# Anderson's bound from overlapping clusters, with boundary terms: 9 electrons in 6 orbitals of the methylperoxyl radical

The methylperoxyl radical (CH₃O₂, SMILES CO[O], with its heavy atoms numbered from the left). Bond lengths in Å: O2–O3 1.30; C–H6 1.09. We keep 9 electrons in 6 atom-centred combinations of ROHF/6-31G orbitals of the doublet, and freeze the other 16. They are 1 = s(O3), 2 = p(O2), 3 = p(O3), 4 = p′(O3), 5 = sp(C→H6), 6 = s(H6). Only the Coulomb integrals (pp|qq) and the larger exchange integrals (pq|pq) are kept, and the mean field of the others is included in h. Off-diagonal elements of h that are smaller than 40 millihartree are dropped.

H = Σ h_pq E_pq + ½ Σ (pq|rs) (E_pq E_rs − δ_qr E_ps), where E_pq = a†_p↑ a_q↑ + a†_p↓ a_q↓. It is defined by these rounded integrals, in units of 10 millihartree, with h_pq = h_qp and (pq|rs) = (qp|rs) = (rs|pq). Any others are zero.
h11 = −512, h22 = −362, h33 = −469, h44 = −465, h55 = −277, h66 = −234, h23 = −12, h25 = −9, h56 = −40
(11|11) = 85, (11|22) = 33, (11|33) = 77, (11|44) = 76, (11|55) = 21, (11|66) = 19, (22|22) = 80, (22|33) = 36, (22|44) = 35, (22|55) = 33, (22|66) = 24, (33|33) = 83, (33|44) = 73, (33|55) = 22, (33|66) = 20, (44|44) = 80, (44|55) = 23, (44|66) = 20, (55|55) = 80, (55|66) = 49, (66|66) = 82
(13|13) = 15, (14|14) = 14, (34|34) = 4

Proved bounds are rounded outwards, and the gaps between them come from the printed numbers. Means, estimates and other approximate numbers below are rounded one at a time, so a list of them can miss its exact total in the last digit, and one that shows as zero may just be small. The bounds and gains that are used to compare choices come from unrounded coefficients, so a proof with rounded ones can differ from them. Choices that are combined are tuned again together, so their gains do not simply add.

The aim is to bound the lowest energy E of 9 electrons from below. If H is a sum of terms H_c on small clusters, and each has the lowest level e_c, then every H_c − e_c is a sum of squares, and E ≥ Σ e_c. Let z1 = E_11 − 1 be the excess of electrons in orbital 1, S1 its spin, T12 = E_12 + E_21 a hop and P12 = (E_12² + E_21²)/2 a pair hop, and so on.

## A trial state

For an upper bound use a Gutzwiller state ψ. Start from the determinant with these molecular orbitals, given as unnormalized combinations of orbitals 1 to 6:
two electrons in each of (1, 0, 0, 0, 0, 0), (0, 20, 6, 0, 1, −1), (0, 0, 0, 1, 0, 0) and (0, 0, −1, 0, 20, 20)
one up electron in (0, −6, 20, 0, 0, 1)
Expand it in occupations of the original orbitals, and multiply each term by g_p for every doubly occupied p, with g = (1, 0.8, 1, 1, 0.95, 0.7).
Summing exactly over its determinants gives ⟨z⟩ ≈ (1.00, 0.87, 0.12, 1.00, 0.13, −0.12) and E ≤ −2212.98.

## Making H short-ranged

Choose a few clusters so that every hop and exchange integral lies in one, preferring those whose couplings are strong and share an orbital: A = {1, 2, 3}, B = {1, 3, 4}, C = {2, 3, 5} and D = {2, 5, 6}. We allow at most four clusters of three orbitals, and stop sooner if an extra one would add little in that respect.
In terms of the z, H has the constant −1774.5, the linear terms −258 z1 − 161 z2 − 209 z3 − 207 z4 − 89 z5 − 61 z6, and the repulsion ½ Σ J_pq z_p z_q, with J_pq = (pp|qq) − ½ (pq|pq) for p ≠ q and J_pp = (pp|pp). An exchange integral also contributes (pq|pq)(P_pq − 2 S_p·S_q). The repulsion reaches beyond the clusters, so split it into a part that fits inside them and a long-ranged part W(z) that is a sum of squares when the charges add up to zero. The more is kept inside, the less is lost with W. Tuned numerically for clusters that share each term equally, and rounded, the part inside is
−8.4 z1² + 29 z2² + 12.2 z3² − 0.2 z4² − 4.8 z5² + 4 z6² − 4.5 z1 z2 − 2.7 z1 z3 − 13.2 z1 z4 + 3.6 z2 z3 − 4.9 z2 z5 − 6.7 z2 z6 + 5.1 z3 z4 − 3.5 z3 z5 − 32 z5 z6
Exact elimination shows that the rest, W, is nonnegative for charges that add up to zero. So W(z − m) ≥ 0 for m = (1, 0.9, 0.1, 1, 0.1, −0.1), which is near ⟨z⟩ and has the same sum as z. Dropping that square leaves W(z) − W(z − m), which has at most a constant and terms that are linear in z. Since Σ z = 3, we can also take a tuned chemical potential μ = −11.8 from every linear term and put it in the constant, which matters because the number of electrons in a cluster is not fixed. Then
H ≥ −2075.59 − 21.03 z1 − 52.94 z2 − 23.53 z3 + 5.79 z4 + 4.32 z5 + 20.13 z6 − 8.4 z1² + 29 z2² + 12.2 z3² − 0.2 z4² − 4.8 z5² + 4 z6² − 4.5 z1 z2 − 2.7 z1 z3 − 13.2 z1 z4 + 3.6 z2 z3 − 4.9 z2 z5 − 6.7 z2 z6 + 5.1 z3 z4 − 3.5 z3 z5 − 32 z5 z6 − 30 S1·S3 + 15 P13 − 28 S1·S4 + 14 P14 − 12 T23 − 9 T25 − 8 S3·S4 + 4 P34 − 40 T56

## Equal shares

Divide each term about equally among the clusters that contain it:
HA = −10.5 z1 − 17.6 z2 − 7.8 z3 − 4.2 z1² + 9.7 z2² + 4.1 z3² − 4.5 z1 z2 − 1.4 z1 z3 − 15 S1·S3 + 7.5 P13 + 1.8 z2 z3 − 6 T23
HB = −10.53 z1 − 7.8 z3 + 5.79 z4 − 4.2 z1² + 4.1 z3² − 0.2 z4² − 1.3 z1 z3 − 15 S1·S3 + 7.5 P13 − 13.2 z1 z4 − 28 S1·S4 + 14 P14 + 5.1 z3 z4 − 8 S3·S4 + 4 P34
HC = −17.6 z2 − 7.93 z3 + 2.2 z5 + 9.7 z2² + 4 z3² − 2.4 z5² + 1.8 z2 z3 − 6 T23 − 2.5 z2 z5 − 4.5 T25 − 3.5 z3 z5
HD = −17.74 z2 + 2.12 z5 + 20.13 z6 + 9.6 z2² − 2.4 z5² + 4 z6² − 2.4 z2 z5 − 4.5 T25 − 6.7 z2 z6 − 32 z5 z6 − 40 T56

| cluster | lowest level, rounded down, with its three best numbers of electrons |
| --- | --- |
| A | −25.66 with 4 (singlet); −30.48 with 5 (doublet); −30.4 with 6 (singlet) |
| B | −22.09 with 2 (singlet); −22.34 with 5 (doublet); −22.24 with 6 (singlet) |
| C | −16.62 with 3 (doublet); −16.64 with 4 (singlet); −16.65 with 5 (doublet) |
| D | −56.86 with 2 (singlet); −67.28 with 3 (doublet); −74.26 with 4 (singlet) |

So E ≥ −2075.59 − 30.48 − 22.34 − 16.65 − 74.26 = −2219.32.

## Where the clusters disagree

The bound can be low because we dropped a square, or because the separate ground states of the clusters fail to fit together into one state of all the electrons. To fit, they must at least agree about the orbitals that they share. We compare seven types of operator on those orbitals: charges, squared charges, products of charges, hops, spin couplings, pair hops and hops times charges, by which we mean (z_p + z_q) T_pq. Here are the means in those ground states, for up to three operators of each type, on which they differ most.

| operator | in each cluster | in ψ |
| --- | --- | --- |
| z2 | 0.76 in A, 0.59 in C, 0.99 in D | 0.87 |
| z3 | 0.24 in A, 0.00 in B, 0.60 in C | 0.12 |
| z5 | 0.81 in C, 0.11 in D | 0.13 |
| z2² | 0.76 in A, 0.59 in C, 0.99 in D | 0.87 |
| z3² | 0.24 in A, 0.00 in B, 0.60 in C | 0.12 |
| z5² | 0.81 in C, 0.41 in D | 0.41 |
| z1 z3 | 0.24 in A, 0.00 in B | 0.12 |
| z2 z3 | 0.00 in A, 0.19 in C | 0.00 |
| T23 | 0.85 in A, 0.81 in C | 0.65 |
| (z2 + z3) T23 | 0.85 in A, 0.81 in C | 0.65 |
| z2 z5 | 0.40 in C, 0.11 in D | 0.10 |
| T25 | 0.56 in C, 0.18 in D | 0.22 |
| (z2 + z5) T25 | 0.56 in C, 0.12 in D | 0.13 |

Adding x times an operator to one cluster and taking it from another leaves the sum unchanged. To first order it raises the bound by x times the difference of the means, so it should be added where its mean is larger. But that holds only until another level of a cluster becomes its lowest, which can be almost at once, as tuning μ tends to leave two levels nearly tied. So the means are only a guide. Even operators that aren't in H can be moved.

Here is the bound when some types of operator may be moved in the best way, with μ and the split of the repulsion tuned again each time (computed, not proved). With exactly equal shares it is about −2219.11, and all the types together would give about −2213.12. To find which of them matter, add them one at a time, best first. Stop at four, or once all the rest would gain less than 1 millihartree or 8% of the remaining gap to the upper bound. Besides rounding, two things can make a proof fall short of these bounds: its tuning favours small coefficients, and leaves W a safety margin.

Alone: charges, −2214.41; squared charges, −2215.56; products of charges, −2217.83; hops, −2215.27; spin couplings, −2217.13; pair hops, −2218.32; hops times charges, −2218.79. Take the charges.

Adding next: squared charges, −2214.14; products of charges, −2214.04; hops, −2213.84; spin couplings, −2213.90; pair hops, −2214.30; hops times charges, −2214.03. Take the hops.

Adding next: squared charges, −2213.22; products of charges, −2213.66; spin couplings, −2213.60; pair hops, −2213.79; hops times charges, −2213.73. Take the squared charges.

Adding next: products of charges, −2213.21; spin couplings, −2213.12; pair hops, −2213.22; hops times charges, −2213.20. Take the spin couplings.

## A second bound

Tuned again for that choice, and rounded, the part inside is
9.7 z1² + 19.8 z2² + 26.7 z3² + 24.6 z4² + 31.3 z5² + 35.6 z6² − 2.2 z1 z2 + 38.4 z1 z3 + 33.1 z1 z4 + 1.2 z2 z3 + 4.3 z2 z5 − 1.5 z2 z6 + 41.2 z3 z4 − 1.2 z3 z5 + 35 z5 z6
Exact elimination shows that the new W is also nonnegative for charges that add up to zero. With the same m, and μ = −6.6,
H ≥ −1968.133 − 114.91 z1 − 44.04 z2 − 106.9 z3 − 98.92 z4 − 9.91 z5 + 9.87 z6 + 9.7 z1² + 19.8 z2² + 26.7 z3² + 24.6 z4² + 31.3 z5² + 35.6 z6² − 2.2 z1 z2 + 38.4 z1 z3 + 33.1 z1 z4 + 1.2 z2 z3 + 4.3 z2 z5 − 1.5 z2 z6 + 41.2 z3 z4 − 1.2 z3 z5 + 35 z5 z6 − 30 S1·S3 + 15 P13 − 28 S1·S4 + 14 P14 − 12 T23 − 9 T25 − 8 S3·S4 + 4 P34 − 40 T56

Letting the charges, hops, squared charges and spin couplings move, and rounding, gives
HA = −57.4 z1 − 5 z2 − 28.4 z3 + 4.9 z1² + 6.6 z2² + 8.6 z3² − 2.2 z1 z2 + 19.2 z1 z3 − 15 S1·S3 + 7.5 P13 + 0.6 z2 z3 + 0.8 S2·S3
HB = −57.51 z1 − 63.7 z3 − 98.92 z4 + 4.8 z1² + 3.3 z3² + 24.6 z4² + 19.2 z1 z3 − 15 S1·S3 + 7.5 P13 + 33.1 z1 z4 − 28 S1·S4 + 14 P14 + 41.2 z3 z4 − 8 S3·S4 + 4 P34
HC = −31.9 z2 − 14.8 z3 − 1.8 z5 + 6.6 z2² + 14.8 z3² + 0.6 z2 z3 − 12 T23 − 0.8 S2·S3 + 2.1 z2 z5 − 2 T25 − 2.6 S2·S5 − 1.2 z3 z5
HD = −7.14 z2 − 8.11 z5 + 9.87 z6 + 6.6 z2² + 31.3 z5² + 35.6 z6² + 2.2 z2 z5 − 7 T25 + 2.6 S2·S5 − 1.5 z2 z6 + 35 z5 z6 − 40 T56

| cluster | lowest level, rounded down, with its three best numbers of electrons |
| --- | --- |
| A | −53.1 with 4 (singlet); −53.1 with 5 (doublet); −53.1 with 6 (singlet) |
| B | −93.94 with 4 (singlet); −93.93 with 5 (doublet); −93.93 with 6 (singlet) |
| C | −30.26 with 3 (doublet); −30.3 with 4 (triplet); −30.4 with 5 (doublet) |
| D | −55.09 with 2 (singlet); −67.77 with 3 (doublet); −67.74 with 4 (singlet) |

So E ≥ −1968.133 − 53.1 − 93.94 − 30.4 − 67.77 = −2213.343.

The lower bound is at most 0.37 below the upper bound. Evaluating each nonnegative part in ψ shows where that slack lies.

| part | slack |
| --- | --- |
| the dropped square W(z − m) | 0.06 |
| cluster A, above its lowest level | 0.02 |
| cluster B, above its lowest level | 0.01 |
| cluster C, above its lowest level | 0.21 |
| cluster D, above its lowest level | 0.06 |
| rounding of the total and of the rows above | 0.01 |

## Result

So, rounding outwards, −2213.35 ≤ E ≤ −2212.98 is proved for this Hamiltonian. The window is 0.37 wide (about 3.7 millihartree). Diagonalizing in floating point gives E ≈ −2213.06, which isn't part of the proof.

# The same method for 9 electrons in 6 orbitals of the methylperoxyl radical with its C–H6 bond stretched to 1.30 Å

The methylperoxyl radical (CH₃O₂, SMILES CO[O], with its heavy atoms numbered from the left), with its C–H6 bond stretched from 1.09 to 1.30 Å. We keep 9 electrons in 6 atom-centred combinations of ROHF/6-31G orbitals of the doublet, and freeze the other 16. They are 1 = s(O3), 2 = p(O2), 3 = p(O3), 4 = p′(O3), 5 = sp(C→H6), 6 = s(H6). Only the Coulomb integrals (pp|qq) and the larger exchange integrals (pq|pq) are kept, and the mean field of the others is included in h. Off-diagonal elements of h that are smaller than 40 millihartree are dropped.

H = Σ h_pq E_pq + ½ Σ (pq|rs) (E_pq E_rs − δ_qr E_ps), where E_pq = a†_p↑ a_q↑ + a†_p↓ a_q↓. It is defined by these rounded integrals, in units of 10 millihartree, with h_pq = h_qp and (pq|rs) = (qp|rs) = (rs|pq). Any others are zero.
h11 = −511, h22 = −361, h33 = −468, h44 = −465, h55 = −271, h66 = −228, h23 = −12, h25 = −9, h56 = −29
(11|11) = 85, (11|22) = 33, (11|33) = 78, (11|44) = 76, (11|55) = 21, (11|66) = 18, (22|22) = 80, (22|33) = 36, (22|44) = 35, (22|55) = 33, (22|66) = 23, (33|33) = 83, (33|44) = 74, (33|55) = 22, (33|66) = 19, (44|44) = 81, (44|55) = 23, (44|66) = 19, (55|55) = 75, (55|66) = 44, (66|66) = 77
(13|13) = 15, (14|14) = 14, (34|34) = 4

The aim is to bound the lowest energy E of 9 electrons from below.

## A trial state

For an upper bound use a Gutzwiller state ψ. Start from the determinant with these molecular orbitals, given as unnormalized combinations of orbitals 1 to 6:
two electrons in each of (1, 0, 0, 0, 0, 0), (0, 20, 6, 0, 1, −1), (0, 0, 0, 1, 0, 0) and (0, 0, −1, 0, 17, 20)
one up electron in (0, −6, 20, 0, 0, 1)
Expand it in occupations of the original orbitals, and multiply each term by g_p for every doubly occupied p, with g = (0.95, 0.75, 0.95, 0.95, 0.95, 0.6).
Summing exactly over its determinants gives ⟨z⟩ ≈ (1.00, 0.86, 0.13, 1.00, 0.06, −0.04) and E ≤ −2180.72.

## Making H short-ranged

Choose a few clusters so that every hop and exchange integral lies in one, preferring those whose couplings are strong and share an orbital: A = {1, 2, 3}, B = {1, 3, 4}, C = {2, 3, 5} and D = {2, 5, 6}. We allow at most four clusters of three orbitals, and stop sooner if an extra one would add little in that respect.
In terms of the z, H has the constant −1766.5, the linear terms −257 z1 − 161 z2 − 207 z3 − 206.5 z4 − 90.5 z5 − 66.5 z6, and the repulsion ½ Σ J_pq z_p z_q, with J_pq = (pp|qq) − ½ (pq|pq) for p ≠ q and J_pp = (pp|pp). An exchange integral also contributes (pq|pq)(P_pq − 2 S_p·S_q). The repulsion reaches beyond the clusters, so split it into a part that fits inside them and a long-ranged part W(z) that is a sum of squares when the charges add up to zero. Tuned numerically for clusters that share each term equally, and rounded, the part inside is
−6.4 z1² + 27.2 z2² + 9.8 z3² − 0.3 z4² − 3.7 z5² + 7.6 z6² − 3.7 z1 z2 − 3.1 z1 z3 − 14.3 z1 z4 + 1.5 z2 z3 − 6.6 z2 z5 − 7.4 z2 z6 + 3.2 z3 z4 − 3.6 z3 z5 − 27.4 z5 z6
Exact elimination shows that the rest, W, is nonnegative for charges that add up to zero. So W(z − m) ≥ 0 for m = (1, 0.9, 0.1, 1, 0.1, −0.1), which is near ⟨z⟩ and has the same sum as z. Dropping that square leaves W(z) − W(z − m), which has at most a constant and terms that are linear in z. Since Σ z = 3, we can also take a tuned chemical potential μ = −11.7 from every linear term and put it in the constant, which matters because the number of electrons in a cluster is not fixed. Then
H ≥ −2068.761 − 23.51 z1 − 50.19 z2 − 14.85 z3 + 8.88 z4 + 4.5 z5 + 12.42 z6 − 6.4 z1² + 27.2 z2² + 9.8 z3² − 0.3 z4² − 3.7 z5² + 7.6 z6² − 3.7 z1 z2 − 3.1 z1 z3 − 14.3 z1 z4 + 1.5 z2 z3 − 6.6 z2 z5 − 7.4 z2 z6 + 3.2 z3 z4 − 3.6 z3 z5 − 27.4 z5 z6 − 30 S1·S3 + 15 P13 − 28 S1·S4 + 14 P14 − 12 T23 − 9 T25 − 8 S3·S4 + 4 P34 − 29 T56

## Equal shares

Divide each term about equally among the clusters that contain it:
HA = −11.8 z1 − 16.7 z2 − 5 z3 − 3.2 z1² + 9.1 z2² + 3.3 z3² − 3.7 z1 z2 − 1.6 z1 z3 − 15 S1·S3 + 7.5 P13 + 0.8 z2 z3 − 6 T23
HB = −11.71 z1 − 5 z3 + 8.88 z4 − 3.2 z1² + 3.3 z3² − 0.3 z4² − 1.5 z1 z3 − 15 S1·S3 + 7.5 P13 − 14.3 z1 z4 − 28 S1·S4 + 14 P14 + 3.2 z3 z4 − 8 S3·S4 + 4 P34
HC = −16.7 z2 − 4.85 z3 + 2.3 z5 + 9.1 z2² + 3.2 z3² − 1.9 z5² + 0.7 z2 z3 − 6 T23 − 3.3 z2 z5 − 4.5 T25 − 3.6 z3 z5
HD = −16.79 z2 + 2.2 z5 + 12.42 z6 + 9 z2² − 1.8 z5² + 7.6 z6² − 3.3 z2 z5 − 4.5 T25 − 7.4 z2 z6 − 27.4 z5 z6 − 29 T56

| cluster | lowest level, rounded down, with its three best numbers of electrons |
| --- | --- |
| A | −26.51 with 4 (singlet); −29.52 with 5 (doublet); −28.8 with 6 (singlet) |
| B | −20.73 with 2 (singlet); −20.63 with 5 (doublet); −20.63 with 6 (singlet) |
| C | −15.37 with 2 (singlet); −15.3 with 3 (doublet); −15.32 with 5 (doublet) |
| D | −38.71 with 2 (singlet); −45.6 with 3 (doublet); −52.3 with 4 (singlet) |

So E ≥ −2068.761 − 29.52 − 20.73 − 15.37 − 52.3 = −2186.681.

## Where the clusters disagree

The bound can be low because we dropped a square, or because the separate ground states of the clusters fail to fit together into one state of all the electrons. Here are the means in those ground states, for up to three operators of each type, on which they differ most.

| operator | in each cluster | in ψ |
| --- | --- | --- |
| z1 | 1.00 in A, −0.82 in B | 1.00 |
| z3 | 0.22 in A, 0.82 in B, −0.47 in C | 0.13 |
| z5 | −0.94 in C, 0.06 in D | 0.06 |
| z2² | 0.78 in A, 0.49 in C, 0.98 in D | 0.86 |
| z3² | 0.22 in A, 1.00 in B, 0.53 in C | 0.13 |
| z5² | 0.94 in C, 0.37 in D | 0.37 |
| z1 z3 | 0.22 in A, −1.00 in B | 0.13 |
| P13 | 0.00 in A, −0.58 in B | 0.00 |
| z2 z3 | 0.00 in A, −0.48 in C | 0.00 |
| T23 | 0.83 in A, 1.66 in C | 0.66 |
| S2·S3 | 0.00 in A, −0.35 in C | 0.00 |
| P23 | 0.00 in A, 0.22 in C | 0.00 |
| (z2 + z3) T23 | 0.83 in A, −0.05 in C | 0.66 |
| z2 z5 | −0.43 in C, 0.05 in D | 0.04 |
| T25 | 0.57 in C, 0.27 in D | 0.23 |
| S2·S5 | −0.04 in C, 0.00 in D | 0.00 |
| P25 | 0.03 in C, 0.00 in D | 0.00 |
| (z2 + z5) T25 | −0.14 in C, 0.18 in D | 0.14 |

Here is the bound when some types of operator may be moved in the best way, with μ and the split of the repulsion tuned again each time (computed, not proved). With exactly equal shares it is about −2186.40, and all the types together would give about −2180.86.

Alone: charges, −2182.26; squared charges, −2183.46; products of charges, −2185.88; hops, −2183.63; spin couplings, −2184.57; pair hops, −2185.61; hops times charges, −2185.95. Take the charges.

Adding next: squared charges, −2181.70; products of charges, −2181.82; hops, −2181.93; spin couplings, −2181.81; pair hops, −2182.15; hops times charges, −2181.84. Take the squared charges.

Adding next: products of charges, −2181.33; hops, −2181.03; spin couplings, −2181.31; pair hops, −2181.68; hops times charges, −2181.26. Take the hops.

Adding next: products of charges, −2181.02; spin couplings, −2180.87; pair hops, −2181.03; hops times charges, −2181.01. Take the spin couplings.

## A second bound

Tuned again for that choice, and rounded, the part inside is
9.7 z1² + 20.3 z2² + 26 z3² + 24.6 z4² + 29.7 z5² + 34.9 z6² − 0.6 z1 z2 + 39.4 z1 z3 + 33.4 z1 z4 + 0.9 z2 z3 + 5.6 z2 z5 − 0.2 z2 z6 + 40.9 z3 z4 − 1.1 z3 z5 + 32.7 z5 z6
Exact elimination shows that the new W is also nonnegative for charges that add up to zero. With the same m, and μ = −5.2,
H ≥ −1954.751 − 116.95 z1 − 47.81 z2 − 104.5 z3 − 98.89 z4 − 13.9 z5 − 1.11 z6 + 9.7 z1² + 20.3 z2² + 26 z3² + 24.6 z4² + 29.7 z5² + 34.9 z6² − 0.6 z1 z2 + 39.4 z1 z3 + 33.4 z1 z4 + 0.9 z2 z3 + 5.6 z2 z5 − 0.2 z2 z6 + 40.9 z3 z4 − 1.1 z3 z5 + 32.7 z5 z6 − 30 S1·S3 + 15 P13 − 28 S1·S4 + 14 P14 − 12 T23 − 9 T25 − 8 S3·S4 + 4 P34 − 29 T56

Letting the charges, squared charges, hops and spin couplings move, and rounding, gives
HA = −58.5 z1 − 6.6 z2 − 20.8 z3 + 4.8 z1² + 6.8 z2² + 0.6 z3² − 0.6 z1 z2 + 19.7 z1 z3 − 15 S1·S3 + 7.5 P13 + 0.5 z2 z3 + 0.6 S2·S3
HB = −58.45 z1 − 63.7 z3 − 98.89 z4 + 4.9 z1² + 3.2 z3² + 24.6 z4² + 19.7 z1 z3 − 15 S1·S3 + 7.5 P13 + 33.4 z1 z4 − 28 S1·S4 + 14 P14 + 40.9 z3 z4 − 8 S3·S4 + 4 P34
HC = −34.2 z2 − 20 z3 − 2.6 z5 + 6.8 z2² + 22.2 z3² + 0.4 z2 z3 − 12 T23 − 0.6 S2·S3 + 2.8 z2 z5 − 3 T25 − 4.6 S2·S5 − 1.1 z3 z5
HD = −7.01 z2 − 11.3 z5 − 1.11 z6 + 6.7 z2² + 29.7 z5² + 34.9 z6² + 2.8 z2 z5 − 6 T25 + 4.6 S2·S5 − 0.2 z2 z6 + 32.7 z5 z6 − 29 T56

| cluster | lowest level, rounded down, with its three best numbers of electrons |
| --- | --- |
| A | −54.15 with 4 (singlet); −54.2 with 5 (doublet); −54.1 with 6 (singlet) |
| B | −94.42 with 4 (singlet); −94.44 with 5 (doublet); −94.34 with 6 (singlet) |
| C | −32.02 with 3 (doublet); −32.07 with 4 (singlet); −32.11 with 5 (doublet) |
| D | −32.36 with 2 (singlet); −45.53 with 3 (doublet); −45.6 with 4 (singlet) |

So E ≥ −1954.751 − 54.2 − 94.44 − 32.11 − 45.6 = −2181.101.

The lower bound is at most 0.39 below the upper bound.

| part | slack |
| --- | --- |
| the dropped square W(z − m) | 0.05 |
| cluster A, above its lowest level | 0.10 |
| cluster B, above its lowest level | 0.01 |
| cluster C, above its lowest level | 0.14 |
| cluster D, above its lowest level | 0.08 |
| rounding of the total and of the rows above | 0.01 |

## Result

So, rounding outwards, −2181.11 ≤ E ≤ −2180.72 is proved for this Hamiltonian. The window is 0.39 wide (about 3.9 millihartree). Diagonalizing in floating point gives E ≈ −2180.78, which isn't part of the proof.

# The same method for 9 electrons in 6 orbitals of the methylperoxyl radical with its C–H6 bond stretched to 2.80 Å

The methylperoxyl radical (CH₃O₂, SMILES CO[O], with its heavy atoms numbered from the left), with its C–H6 bond stretched from 1.09 to 2.80 Å. We keep 9 electrons in 6 atom-centred combinations of ROHF/6-31G orbitals of the doublet, and freeze the other 16. They are 1 = s(O3), 2 = p(O2), 3 = p(O3), 4 = sp(C→H6), 5 = s(H6), 6 = p′(O3). Only the Coulomb integrals (pp|qq) and the larger exchange integrals (pq|pq) are kept, and the mean field of the others is included in h. Off-diagonal elements of h that are smaller than 40 millihartree are dropped.

H = Σ h_pq E_pq + ½ Σ (pq|rs) (E_pq E_rs − δ_qr E_ps), where E_pq = a†_p↑ a_q↑ + a†_p↓ a_q↓. It is defined by these rounded integrals, in units of 10 millihartree, with h_pq = h_qp and (pq|rs) = (qp|rs) = (rs|pq). Any others are zero.
h11 = −509, h22 = −354, h33 = −461, h44 = −241, h55 = −175, h66 = −466, h24 = −8, h26 = −12, h45 = −5
(11|11) = 85, (11|22) = 33, (11|33) = 77, (11|44) = 21, (11|55) = 14, (11|66) = 78, (22|22) = 81, (22|33) = 35, (22|44) = 32, (22|55) = 16, (22|66) = 36, (33|33) = 81, (33|44) = 23, (33|55) = 15, (33|66) = 74, (44|44) = 60, (44|55) = 23, (44|66) = 22, (55|55) = 60, (55|66) = 15, (66|66) = 83
(13|13) = 15, (16|16) = 15, (36|36) = 4

The aim is to bound the lowest energy E of 9 electrons from below.

## A trial state

For an upper bound use a Gutzwiller state ψ. Start from the determinant with these molecular orbitals, given as unnormalized combinations of orbitals 1 to 6:
two electrons in each of (1, 0, 0, 0, 0, 0), (0, 50, 0, 6, −5, 22), (0, 0, 1, 0, 0, 0) and (0, 2, 0, 14, 50, −1)
one up electron in (0, −21, 0, −5, 4, 50)
Expand it in occupations of the original orbitals, and multiply each term by g_p for every doubly occupied p, with g = (1, 0.7, 0.95, 0.85, 0.1, 0.6).
Summing exactly over its determinants gives ⟨z⟩ ≈ (1.00, 0.84, 1.00, −0.01, 0.04, 0.13) and E ≤ −2082.40.

## Making H short-ranged

Choose a few clusters so that every hop and exchange integral lies in one, preferring those whose couplings are strong and share an orbital: A = {1, 2, 6}, B = {1, 3, 6}, C = {2, 4, 5} and D = {2, 4, 6}. We allow at most four clusters of three orbitals, and stop sooner if an extra one would add little in that respect.
In terms of the z, H has the constant −1709, the linear terms −258.5 z1 − 161.5 z2 − 206 z3 − 90 z4 − 62 z5 − 209 z6, and the repulsion ½ Σ J_pq z_p z_q, with J_pq = (pp|qq) − ½ (pq|pq) for p ≠ q and J_pp = (pp|pp). An exchange integral also contributes (pq|pq)(P_pq − 2 S_p·S_q). The repulsion reaches beyond the clusters, so split it into a part that fits inside them and a long-ranged part W(z) that is a sum of squares when the charges add up to zero. Tuned numerically for clusters that share each term equally, and rounded, the part inside is
−8.7 z1² + 32.9 z2² + 3.9 z3² + 24.5 z4² + 36.3 z5² + 6.1 z6² − 3.6 z1 z2 − 13 z1 z3 − 7.3 z1 z6 + 22.3 z2 z4 + 19.2 z2 z5 − 2.2 z2 z6 + 2 z3 z6 + 24.9 z4 z5 − 3.9 z4 z6
Exact elimination shows that the rest, W, is nonnegative for charges that add up to zero. So W(z − m) ≥ 0 for m = (1, 0.8, 1, 0, 0.1, 0.1), which is near ⟨z⟩ and has the same sum as z. Dropping that square leaves W(z) − W(z − m), which has at most a constant and terms that are linear in z. Since Σ z = 3, we can also take a tuned chemical potential μ = −20.9 from every linear term and put it in the constant, which matters because the number of electrons in a cluster is not fixed. Then
H ≥ −2025.065 − 14.24 z1 − 53.34 z2 + 7.1 z3 − 14.94 z4 − 14.42 z5 − 1.16 z6 − 8.7 z1² + 32.9 z2² + 3.9 z3² + 24.5 z4² + 36.3 z5² + 6.1 z6² − 3.6 z1 z2 − 13 z1 z3 − 7.3 z1 z6 + 22.3 z2 z4 + 19.2 z2 z5 − 2.2 z2 z6 + 2 z3 z6 + 24.9 z4 z5 − 3.9 z4 z6 − 30 S1·S3 + 15 P13 − 30 S1·S6 + 15 P16 − 8 T24 − 12 T26 − 8 S3·S6 + 4 P36 − 5 T45

## Equal shares

Divide each term about equally among the clusters that contain it:
HA = −7.1 z1 − 17.8 z2 − 0.4 z6 − 4.3 z1² + 11 z2² + 2 z6² − 3.6 z1 z2 − 3.6 z1 z6 − 15 S1·S6 + 7.5 P16 − 1.1 z2 z6 − 6 T26
HB = −7.14 z1 + 7.1 z3 − 0.4 z6 − 4.4 z1² + 3.9 z3² + 2 z6² − 13 z1 z3 − 30 S1·S3 + 15 P13 − 3.7 z1 z6 − 15 S1·S6 + 7.5 P16 + 2 z3 z6 − 8 S3·S6 + 4 P36
HC = −17.8 z2 − 7.5 z4 − 14.42 z5 + 11 z2² + 12.3 z4² + 36.3 z5² + 11.2 z2 z4 − 4 T24 + 19.2 z2 z5 + 24.9 z4 z5 − 5 T45
HD = −17.74 z2 − 7.44 z4 − 0.36 z6 + 10.9 z2² + 12.2 z4² + 2.1 z6² + 11.1 z2 z4 − 4 T24 − 1.1 z2 z6 − 6 T26 − 3.9 z4 z6

| cluster | lowest level, rounded down, with its three best numbers of electrons |
| --- | --- |
| A | −23.6 with 4 (singlet); −24.93 with 5 (doublet); −24.9 with 6 (singlet) |
| B | −13.54 with 4 (triplet); −13.64 with 5 (doublet); −13.64 with 6 (singlet) |
| C | −6.84 with 3 (doublet); −11.53 with 4 (singlet); 8.22 with 5 (doublet) |
| D | −12.05 with 3 (doublet); −12.03 with 4 (singlet); −8.07 with 5 (doublet) |

So E ≥ −2025.065 − 24.93 − 13.64 − 11.53 − 12.05 = −2087.215.

## Where the clusters disagree

The bound can be low because we dropped a square, or because the separate ground states of the clusters fail to fit together into one state of all the electrons. The lowest levels are tied in B, so there we pick one of the ground states. Here are the means in those ground states, for up to three operators of each type, on which they differ most.

| operator | in each cluster | in ψ |
| --- | --- | --- |
| z2 | 0.79 in A, 0.93 in C, 0.49 in D | 0.84 |
| z4 | 0.06 in C, −0.01 in D | −0.01 |
| z6 | 0.21 in A, 1.00 in B, −0.48 in D | 0.13 |
| z2² | 0.79 in A, 0.93 in C, 0.54 in D | 0.84 |
| z4² | 0.17 in C, 0.07 in D | 0.12 |
| z6² | 0.21 in A, 1.00 in B, 0.52 in D | 0.13 |
| z1 z6 | 0.21 in A, 1.00 in B | 0.13 |
| z2 z4 | 0.00 in C, −0.05 in D | −0.03 |
| T24 | 0.50 in C, 0.56 in D | 0.39 |
| S2·S4 | 0.00 in C, −0.07 in D | −0.01 |
| P24 | 0.00 in C, 0.04 in D | 0.01 |
| (z2 + z4) T24 | 0.45 in C, 0.19 in D | 0.29 |
| z2 z6 | 0.00 in A, −0.50 in D | 0.00 |
| T26 | 0.82 in A, 1.55 in D | 0.66 |
| S2·S6 | 0.00 in A, −0.31 in D | 0.00 |
| P26 | 0.00 in A, 0.18 in D | 0.00 |
| (z2 + z6) T26 | 0.82 in A, −0.01 in D | 0.64 |

Here is the bound when some types of operator may be moved in the best way, with μ and the split of the repulsion tuned again each time (computed, not proved). With exactly equal shares it is about −2087.08, and all the types together would give about −2083.20.

Alone: charges, −2084.84; squared charges, −2085.24; products of charges, −2086.80; hops, −2086.58; spin couplings, −2086.02; pair hops, −2086.71; hops times charges, −2087.04. Take the charges.

Adding next: squared charges, −2083.96; products of charges, −2084.14; hops, −2084.38; spin couplings, −2084.49; pair hops, −2084.76; hops times charges, −2084.06. Take the squared charges.

Adding next: products of charges, −2083.47; hops, −2083.48; spin couplings, −2083.59; pair hops, −2083.89; hops times charges, −2083.42. Take the hops times charges.

Adding next: products of charges, −2083.42; hops, −2083.22; spin couplings, −2083.35; pair hops, −2083.32. Take the hops.

## A second bound

Tuned again for that choice, and rounded, the part inside is
15 z1² + 21.4 z2² + 24.2 z3² + 22.9 z4² + 31.1 z5² + 25.3 z6² − 0.2 z1 z2 + 35.7 z1 z3 + 39.4 z1 z6 + 5.9 z2 z4 − 1.9 z2 z5 + 0.9 z2 z6 + 39.8 z3 z6 + 17.1 z4 z5 − 1.1 z4 z6
Exact elimination shows that the new W is also nonnegative for charges that add up to zero. With the same m, and μ = −7.2,
H ≥ −1888.755 − 131.43 z1 − 50.24 z2 − 99.68 z3 − 15.02 z4 − 10.2 z5 − 105.68 z6 + 15 z1² + 21.4 z2² + 24.2 z3² + 22.9 z4² + 31.1 z5² + 25.3 z6² − 0.2 z1 z2 + 35.7 z1 z3 + 39.4 z1 z6 + 5.9 z2 z4 − 1.9 z2 z5 + 0.9 z2 z6 + 39.8 z3 z6 + 17.1 z4 z5 − 1.1 z4 z6 − 30 S1·S3 + 15 P13 − 30 S1·S6 + 15 P16 − 8 T24 − 12 T26 − 8 S3·S6 + 4 P36 − 5 T45

Letting the charges, squared charges, hops times charges and hops move, and rounding, gives
HA = −65.7 z1 − 13.6 z2 − 34 z6 + 7.5 z1² + 9.1 z2² + 13.2 z6² − 0.2 z1 z2 + 19.7 z1 z6 − 15 S1·S6 + 7.5 P16 + 0.5 z2 z6 − 6 T26 + 4.3(z2 + z6) T26
HB = −65.73 z1 − 99.68 z3 − 60.9 z6 + 7.5 z1² + 24.2 z3² + 1.4 z6² + 35.7 z1 z3 − 30 S1·S3 + 15 P13 + 19.7 z1 z6 − 15 S1·S6 + 7.5 P16 + 39.8 z3 z6 − 8 S3·S6 + 4 P36
HC = −16.7 z2 − 12.9 z4 − 10.2 z5 + 14.9 z2² + 23.5 z4² + 31.1 z5² + 3 z2 z4 − 6.6 T24 + 3.3(z2 + z4) T24 − 1.9 z2 z5 + 17.1 z4 z5 − 5 T45
HD = −19.94 z2 − 2.12 z4 − 10.78 z6 − 2.6 z2² − 0.6 z4² + 10.7 z6² + 2.9 z2 z4 − 1.4 T24 − 3.3(z2 + z4) T24 + 0.4 z2 z6 − 6 T26 − 4.3(z2 + z6) T26 − 1.1 z4 z6

| cluster | lowest level, rounded down, with its three best numbers of electrons |
| --- | --- |
| A | −63.57 with 4 (singlet); −63.58 with 5 (doublet); −63.5 with 6 (singlet) |
| B | −98 with 4 (singlet); −98.03 with 5 (doublet); −98.01 with 6 (singlet) |
| C | −5.34 with 3 (doublet); −5.29 with 4 (singlet); 8.74 with 5 (doublet) |
| D | −27.6 with 3 (doublet); −27.68 with 4 (singlet); −27.72 with 5 (doublet) |

So E ≥ −1888.755 − 63.58 − 98.03 − 5.34 − 27.72 = −2083.425.

The lower bound is at most 1.03 below the upper bound.

| part | slack |
| --- | --- |
| the dropped square W(z − m) | 0.03 |
| cluster A, above its lowest level | 0.13 |
| cluster B, above its lowest level | 0.02 |
| cluster C, above its lowest level | 0.44 |
| cluster D, above its lowest level | 0.39 |
| rounding of the total and of the rows above | 0.02 |

## Result

So, rounding outwards, −2083.43 ≤ E ≤ −2082.40 is proved for this Hamiltonian. The window is 1.03 wide (about 10 millihartree). Diagonalizing in floating point gives E ≈ −2082.63, which isn't part of the proof.